Weighted clusters for the spin-1/2 XXZ model on the honeycomb lattice with third-neighbour bonds, J = (1, 0.5), Δ = −0.25

Spins 1/2 sit on the infinite honeycomb lattice with third-neighbour bonds. Its 2D cell has two sites (A1, A2), and A2(−1,0) is A2 shifted by (−1,0) cells. Each cell's six bonds form two symmetry classes:
class 1, J₁ = 1: A1–A2, A1–A2(−1,0), A1–A2(0,−1) (first neighbours, making a connected net)
class 2, J₂ = 0.5: A1–A2(1,−1), A1–A2(−1,1), A1–A2(−1,−1) (third neighbours, making separate nets)
H = Σ J (SˣᵢSˣⱼ + SʸᵢSʸⱼ + Δ SᶻᵢSᶻⱼ) counts each bond once, with Δ = −0.25 and ħ = 1. Bound the ground-state energy per site, e.

Bounds are rounded outwards (lower ones down, upper ones up). Unless stated otherwise, gaps and percentages come from the printed numbers.

Let t₁, t₂ be the means of ⟨SˣSˣ + SʸSʸ⟩ over each class and z₁, z₂ those of ⟨SᶻSᶻ⟩ over each class. Then e = 1.5 t₁ + 0.75 t₂ − 0.375 z₁ − 0.1875 z₂. One bond splits by its total Sᶻ, with levels −0.4375, 0.5625, −0.0625 in class 1; −0.21875, 0.28125, −0.03125 in class 2. Term by term, e ≥ −(3/2) × 0.4375 − (3/2) × 0.21875 > −0.9844.

Any state bounds e from above. These repeat a unit along the given cell vectors, perhaps with commuting or disjoint gates on top, so that interval arithmetic can evaluate them on the infinite lattice.
optimized unit | repeated by | e ≤
two unentangled spins | (1,0) (0,1) | −0.5625 + 10⁻⁶
two spins with 6 commuting gates exp(−iθSᶻSᶻ), one a bond, in local axes | (1,0) (0,1) | −0.5805
one 16-site cluster | (3,−2) (1,2) | −0.5780
one 16-site cluster joined by four 4-site gates | (3,−2) (1,2) | −0.5825

For Anderson's cluster bound, spread one cell's total couplings, 3 for t₁, 1.5 for t₂, −0.75 for z₁ and −0.375 for z₂, over the matching terms in a cluster, to make an operator W. Averaged over its symmetry copies, ⟨W⟩ = 2e in the ground state, so e ≥ λ/2 for its lowest eigenvalue λ. The weights can be tuned, and other terms added with weights that cancel over equivalent places, since neither changes that average. These are six of 49 clusters tried with tuned weights, each the best trade-off of bound and simplicity in its size range, except V, picked as a weaker contrast:
I, A1 with four of its six neighbours: A1, A2, A2(−1,−1), A2(−1,0), A2(0,−1)
II, A1 with its six neighbours: A1, A2, A2(−1,0), A2(0,−1), A2(1,−1), A2(−1,1), A2(−1,−1)
III, a class-1 bond with seven of its ten neighbours: A1, A2, A1(1,0), A1(0,1), A2(−1,0), A2(0,−1), A2(−1,−1), A2(1,−1), A2(−1,1)
IV, a class-1 bond with its ten neighbours: A1, A2, A1(1,1), A2(−1,−1), A1(1,0), A1(0,1), A2(−1,0), A2(0,−1), A1(1,−1), A1(−1,1), A2(1,−1), A2(−1,1)
V, a class-2 hexagon with six of its 24 neighbours: A1, A2(1,−1), A1(2,0), A2(1,1), A1(0,2), A2(−1,1), A2, A1(1,0), A1(0,1), A2(1,0), A2(0,1), A1(1,1)
VI, a class-1 bond with eight of its ten neighbours and four further sites: A1, A2, A1(1,0), A1(0,1), A2(−1,0), A2(0,−1), A1(1,−1), A1(−1,1), A2(1,−1), A2(−1,1), A1(−1,0), A1(0,−1), A2(1,0), A2(0,1)

The table has certified lower bounds on e, with the number of free weights in brackets. The gap is from a row's best bound to the best trial state's energy, relative to that energy's magnitude, 0.5825.
cluster | sites | bonds by class | equal weights | tuned weights | added pair terms | added four-site terms | gap | seconds
I | 5 | 3+1 | −0.6573 | −0.6573 (2) | −0.6562 (6) | −0.6562 (9) | 13% | 0.1
II | 7 | 3+3 | −0.6310 | none free | −0.6298 (2) | none free | 8.1% | 0.2
III | 9 | 7+5 | −0.6300 | −0.6190 (10) | −0.6158 (28) | not run | 5.7% | 0.7
IV | 12 | 11+8 | −0.6213 | −0.6100 (10) | −0.6085 (28) | not run | 4.5% | 3
V | 12 | 12+9 | −0.6218 | −0.6170 (4) | −0.6133 (6) | −0.6122 (40) | 5.1% | 5
VI | 14 | 15+10 | −0.6135 | −0.6066 (12) | −0.6046 (38) | not run | 3.8% | 32
On VI, tuned weights close 22% of the gap from −0.6135 and added pair terms 6.5%.

Number the sites of IV from 1 to 12. Each row's terms share its weight evenly.
for | terms | equal weight | mean in a ground state of that W | tuned weight
t₁ | 1–2 | 3/11 | −0.270 | 2.2
t₁ | 1–7, 1–8, 2–5, 2–6 | 12/11 | −0.276 | 0.9
t₁ | 5–11, 6–12, 7–10, 8–9 | 12/11 | −0.312 | 0
t₁ | 9–11, 10–12 | 6/11 | −0.308 | −0.1
t₂ | 1–4, 2–3 | 0.375 | −0.289 | 0.2
t₂ | 1–11, 1–12, 2–9, 2–10 | 0.75 | −0.260 | 1.5
t₂ | 5–8, 6–7 | 0.375 | −0.286 | −0.2
z₁ | 1–2 | −3/44 | −0.027 | −1.7
z₁ | 1–7, 1–8, 2–5, 2–6 | −3/11 | −0.037 | 0.6
z₁ | 5–11, 6–12, 7–10, 8–9 | −3/11 | −0.067 | 0.1
z₁ | 9–11, 10–12 | −3/22 | −0.065 | 0.25
z₂ | 1–4, 2–3 | −0.09375 | −0.042 | 0.1
z₂ | 1–11, 1–12, 2–9, 2–10 | −0.1875 | −0.025 | −0.7
z₂ | 5–8, 6–7 | −0.09375 | −0.044 | 0.225
Equal weights let t₁ be −0.312 on 5–11 but −0.270 on the equivalent 1–2. Tuning gives these two terms the weights 0 and 2.2, and both means become −0.287 in a mixture of the tuned W's lowest states. For total Sᶻ = 0, 1, 2, 3, 4, W's lowest levels are −1.2203, −1.2102, −1.1749, −1.1010, −0.9711, and no other sector goes below the least of them. With these rounded weights, interval Cholesky factorization proves W ≥ −1.2204, so e ≥ −0.6102. The table's −0.6100 comes from a separate certificate, with the weights tuned to seven decimals.

That optimum still tells apart operators that the lattice makes equivalent. Added terms equalize the sets (a) and (b) in turn, each the best of up to four tried, using five of the 18 further free weights.
set | added terms | mean just before its turn | weight
(a) | SˣSˣ + SʸSʸ on 1–5, 1–6, 2–7, 2–8 | 0.264 | 0.189
(a) | SˣSˣ + SʸSʸ on 1–9, 1–10, 2–11, 2–12 | 0.257 | −0.301
(a) | SˣSˣ + SʸSʸ on 3–5, 3–6, 4–7, 4–8 | 0.271 | 0.031
(a) | SˣSˣ + SʸSʸ on 5–6, 7–8 | 0.261 | 0.035
(a) | SˣSˣ + SʸSʸ on 5–9, 6–10, 7–12, 8–11 | 0.265 | 0.046
(b) | SˣSˣ + SʸSʸ on 1–3, 2–4 | 0.260 | −0.08
(b) | SˣSˣ + SʸSʸ on 5–10, 6–9, 7–11, 8–12 | 0.271 | 0.08
The 14 earlier weights are now 2.33, 1.259, −0.474, −0.115, 0.139, 1.258, 0.103, −1.81, 0.294, 0.598, 0.168, 0.267, −0.53, −0.112. With this rounding, W ≥ −1.2173, so e ≥ −0.6087, a gain of 0.0015. With unrounded weights, the two steps bring 82% and 18% of the gain. The table's −0.6085 comes from a separate certificate, with all 28 free weights tuned to seven decimals.

The best lower bound is the table's entry for VI with added pair terms, whose certificate isn't printed. So −0.6046 ≤ e ≤ −0.5825, which is 0.0200 to 0.0421 below the unentangled state's −0.5625. Quantum Monte Carlo on 968 sites at temperature 1/40 gives an uncertified −0.5864 ± 0.0002, 82% of the way from the lower bound to the upper.
uncertified mean | optimum of cluster VI | best trial state | difference × coefficient in e
t₁ | −0.2808 | −0.2722 | 0.0129
t₂ | −0.2677 | −0.2485 | 0.0144
z₁ | −0.0351 | −0.0282 | −0.0026
z₂ | −0.0232 | −0.0088 | −0.0027
The last column adds up to 0.0220, which differs from cluster VI's gap of 0.0221 owing to rounding.

Retuning cluster IV, without added terms, at other values of Δ gives these bounds, beside its uncertified means:
Δ | e ≥ | t₁ | t₂ | z₁ | z₂
−0.85 | −0.5706 | −0.28 | −0.27 | −0.03 | −0.02
−0.65 | −0.5824 | −0.28 | −0.27 | −0.03 | −0.02
−0.45 | −0.5955 | −0.28 | −0.27 | −0.04 | −0.02
−0.05 | −0.6258 | −0.29 | −0.26 | −0.05 | −0.02
0.15 | −0.6432 | −0.29 | −0.26 | −0.05 | −0.02
0.55 | −0.6861 | −0.29 | −0.24 | −0.07 | −0.04
Used as a trial state at another Δ, the original ground state has energy e + (1.5 z₁ + 0.75 z₂)(Δ + 0.25), which can't be below that row's bound. Since e ≤ −0.5825, Δ = 0.55 gives 1.5 z₁ + 0.75 z₂ ≥ (−0.6861 + 0.5825)/0.8 ≥ −0.130 and Δ = −0.85 gives 1.5 z₁ + 0.75 z₂ ≤ (−0.5706 + 0.5825)/(−0.6) ≤ −0.019.